21 particles with the image-screened repulsion 1/r − 1/√(r² + 1) in a periodic 2D cell

21 identical classical particles lie in a periodic cell of area 21, which is a 60° rhombus. They and their images interact by v(r) = 1/r − 1/√(r² + 1). Enclose e₀, the least value of the energy per particle e.

Bounds, including the one on the difference from the infinite crystal, are rounded outwards (lower ones down, upper ones up). Gaps come from the printed bounds.

The edges are 4.924, 4.924, and the wave exp(2πik·x) with indices (n₁ n₂) has k² = q/18.187, where q = n₁² + n₂² − n₁n₂. Take Ewald's split v = s + w with s = ∫ exp(−τr²) (1 − exp(−τ)) dτ/√(πτ) over τ > π, and let a hat denote the Fourier transform. Then e = b + ½ Σ s(r) + ½ Σ m ŵ(k). The first sum is over a particle's partners and images, averaged over particles, and the second over k ≠ 0, with m = |Σ exp(2πik·x)|²/441. The constant is b = [ŵ(0) − w(0)]/2 = 1.640419628. Both sums are nonnegative, so e₀ ≥ 1.6404.

A Bravais lattice fits if its reciprocal basis has integer indices with determinant ±21. The best found are:
basis | q | first three r (partners) | ½ Σ s | ½ Σ m ŵ | e, at most
(1 5) (5 4) | 21, 21 | 1.075 (6), 1.861 (6), 2.149 (6) | 0.01926424 | 0.01811435 | 1.67779822
(2 −3) (5 3) | 19, 19 | 1.022 (4), 1.218 (2), 1.641 (2) | 0.02171 | 0.02034 | 1.68247
(1 4) (6 3) | 13, 27 | 0.845 (2), 1.218 (2), 1.306 (2) | 0.0421 | 0.0386 | 1.7212
(3 3) (2 −5) | 9, 39 | 0.703 (2), 1.407 (2), 1.464 (4) | 0.109 | 0.097 | 1.847
None of 304 numerical descents beats the first.

Following Delsarte and Yudin, move a function g(x) = Σ g_k cos(2πk·x)/21 from the first sum to the second. Both stay nonnegative if g lies below s summed over images and g_k ≥ −ŵ(k), and the bound rises by [g₀ − g(0)]/2. Linear programs find g, and Taylor bounds on boxes prove the inequality. Gaps are relative to the 0.0374 between b and the upper bound. Unused waves have g_k = 0, so their ½ Σ m ŵ is dropped, which is listed for the best trial on the same scale. The relaxed (dual) optimum can give an unused wave an impossible m ≤ −0.002, and the first with k² < 5.5 is named.
q up to | waves | lower bound | gap | dropped | violated | seconds
4 | 18 | 1.6448 | 88% | 48% | m(3 2) = −0.27 | 0.03
12 | 42 | 1.6565 | 57% | 48% | m(4 3) = −0.16 | 0.1
19 | 72 | 1.6595 | 49% | 48% | m(5 5) = −0.14 | 0.1
39 | 150 | 1.67779330 | 0.013% | under 0.1% | – | 0.4 (second of two passes)
61 | 222 | 1.67779336 | 0.013% | under 0.1% | – | 0.2
91 | 336 | 1.67779806 | 0.00043% | under 0.1% | – | 0.1 (second of two passes)
So 1.67779806 ≤ e₀ ≤ 1.67779822. The smallest gaps also reflect the solver's tolerance, which tightens from row to row.

Some waves of the best certificate, with m averaged over those related by symmetry (uncertified; 0 means zero within the solvers' tolerance):
indices | number | q | k | ŵ | ŵ + g_k | m, relaxed | m, trial
(1 1) | 6 | 1 | 0.234 | 1.41 | 1.45 | 0 | 0
(2 1) | 6 | 3 | 0.406 | 0.574 | 0.592 | 0 | 0
(2 2) | 6 | 4 | 0.469 | 0.405 | 0.411 | 0 | 0
(3 2) | 12 | 7 | 0.620 | 0.164 | 0.153 | 0 | 0
(3 3) | 6 | 9 | 0.703 | 0.0963 | 0.0792 | 0 | 0
(4 2) | 6 | 12 | 0.812 | 0.0457 | 0.0272 | 0 | 0
(4 3) | 12 | 13 | 0.845 | 0.0361 | 0.0188 | 0 | 0
(4 4) | 6 | 16 | 0.938 | 0.0181 | 0.0036 | 0 | 0
(5 3) | 12 | 19 | 1.022 | 0.00930 | 1.5×10⁻⁶ | 0 | 0
(5 4) | 12 | 21 | 1.075 | 0.00604 | 0 | 0.50 | 0.50
(5 5) | 6 | 25 | 1.172 | 0.00260 | 8.6×10⁻⁶ | 0 | 0
(6 3) | 6 | 27 | 1.218 | 0.00172 | 1.5×10⁻⁵ | 0 | 0
(6 4) | 12 | 28 | 1.241 | 0.00140 | 4.2×10⁻⁶ | 0 | 0
(6 5) | 12 | 31 | 1.306 | 0.000759 | 0.00080 | 0 | 0

The infinite triangular crystal has e = 1.67779822. The trial matches that, and nothing in this cell is more than 1.6×10⁻⁷ lower.